Ground state of 6 logarithmic charges on the interval (−1, 2) beside 3 fixed charges

6 classical unit charges move on the interval (−1, 2), with the pair energy −ln|x − x′|. Each also has the energy U(x) = −2 ln|x + 1| − 3 ln|x| − ln|x − 2|, from a charge 2 fixed at −1, a charge 3 fixed at 0 and a charge 1 fixed at 2. Find the lowest energy E₀, and how many charges lie on each side of 0.

Bounds, including the cost of any other n, are rounded outwards (lower ones down, upper ones up). Gaps come from the printed bounds.

With the order fixed, and the number n of charges left of 0, every term is convex, so the energy lies above its tangent plane and a stationary point is that sector's minimum. Following Stieltjes, let y = Π(x − x_i). The force on x_i from the other mobile charges is y″/(2y′), and must equal U′ = −2/(x + 1) − 3/x − 1/(x − 2). So (x³ − x² − 2x)y″ + (12x² − 12x − 12)y′ vanishes at all 6 zeros of y, and is a multiple of y. The leading power fixes the factor as 102x + λ, with λ still free.

Moving 102xy to the left leaves a tridiagonal eigenvalue problem for λ:
1 ↦ −102x
x ↦ −90x² − 12x − 12
x² ↦ −76x³ − 26x² − 28x
x³ ↦ −60x⁴ − 42x³ − 48x²
x⁴ ↦ −42x⁵ − 60x⁴ − 72x³
x⁵ ↦ −22x⁶ − 80x⁵ − 100x⁴
x⁶ ↦ −102x⁶ − 132x⁵
The leading minors of λ minus this matrix, by the three-term recursion, are
λ
λ² + 12λ − 1224
λ³ + 38λ² − 3432λ − 31824
λ⁴ + 80λ³ − 5484λ² − 219744λ + 3128544
λ⁵ + 140λ⁴ − 5004λ³ − 712944λ² + 4770144λ + 325192320
λ⁶ + 220λ⁵ + 1996λ⁴ − 1449264λ³ − 29232576λ² + 1629728640λ + 12875500800
λ⁷ + 322λ⁶ + 21532λ⁵ − 1652232λ⁴ − 162525888λ³ + 718395264λ² + 165255323904λ + 368942584320

The last has 7 real roots. Each gives a y with a different n, as isolating its zeros in interval arithmetic shows, so every sector is covered. Σx and E use the unrounded zeros.
λ | Σx | zeros | n | E, at least
−175.559 | −3.344 | −0.908, −0.792, −0.649, −0.49, −0.328, −0.177 | 6 | 38.1288
−125.857 | −1.084 | −0.891, −0.755, −0.588, −0.406, −0.225, 1.78 | 5 | 21.5386
−80.722 | 0.967 | −0.869, −0.706, −0.508, −0.294, 1.492, 1.852 | 4 | 9.5892
−39.788 | 2.828 | −0.839, −0.639, −0.393, 1.197, 1.617, 1.885 | 3 | 1.7499
−2.266 | 4.533 | −0.795, −0.533, 0.921, 1.353, 1.684, 1.904 | 2 | −2.3324
33.305 | 6.15 | −0.717, 0.684, 1.092, 1.447, 1.728, 1.917 | 1 | −2.833550
68.888 | 7.768 | 0.5, 0.86, 1.206, 1.514, 1.761, 1.927 | 0 | 0.3329
Each sector attains its E, so −2.833550 ≤ E₀ ≤ −2.833549, with n = 1. Any other n costs at least 0.50 more. For n = 1, y ≈ x⁶ − 6.150x⁵ + 13.45x⁴ − 10.66x³ − 2.175x² + 7.120x − 2.566.

Cluster bounds, for comparison. Averaging over all subsets of m charges, E is 30/(m(m − 1)) times the mean energy of a subset in the weaker field tU, with t = (m − 1)/5. The same equation gives a subset's minimum. The last column is the gap per pair, relative to the unit coupling.
m | t | best positions | minimum | factor | lower bound | gap
2 | 1/5 | −0.7, 1.774 | −0.86351 | 15 | −12.953 | 67%
3 | 2/5 | −0.71, 1.166, 1.855 | −1.73438 | 5 | −8.672 | 39%
4 | 3/5 | −0.714, 0.905, 1.503, 1.888 | −2.40512 | 5/2 | −6.013 | 21%
5 | 4/5 | −0.716, 0.768, 1.257, 1.649, 1.906 | −2.78592 | 3/2 | −4.179 | 9.0%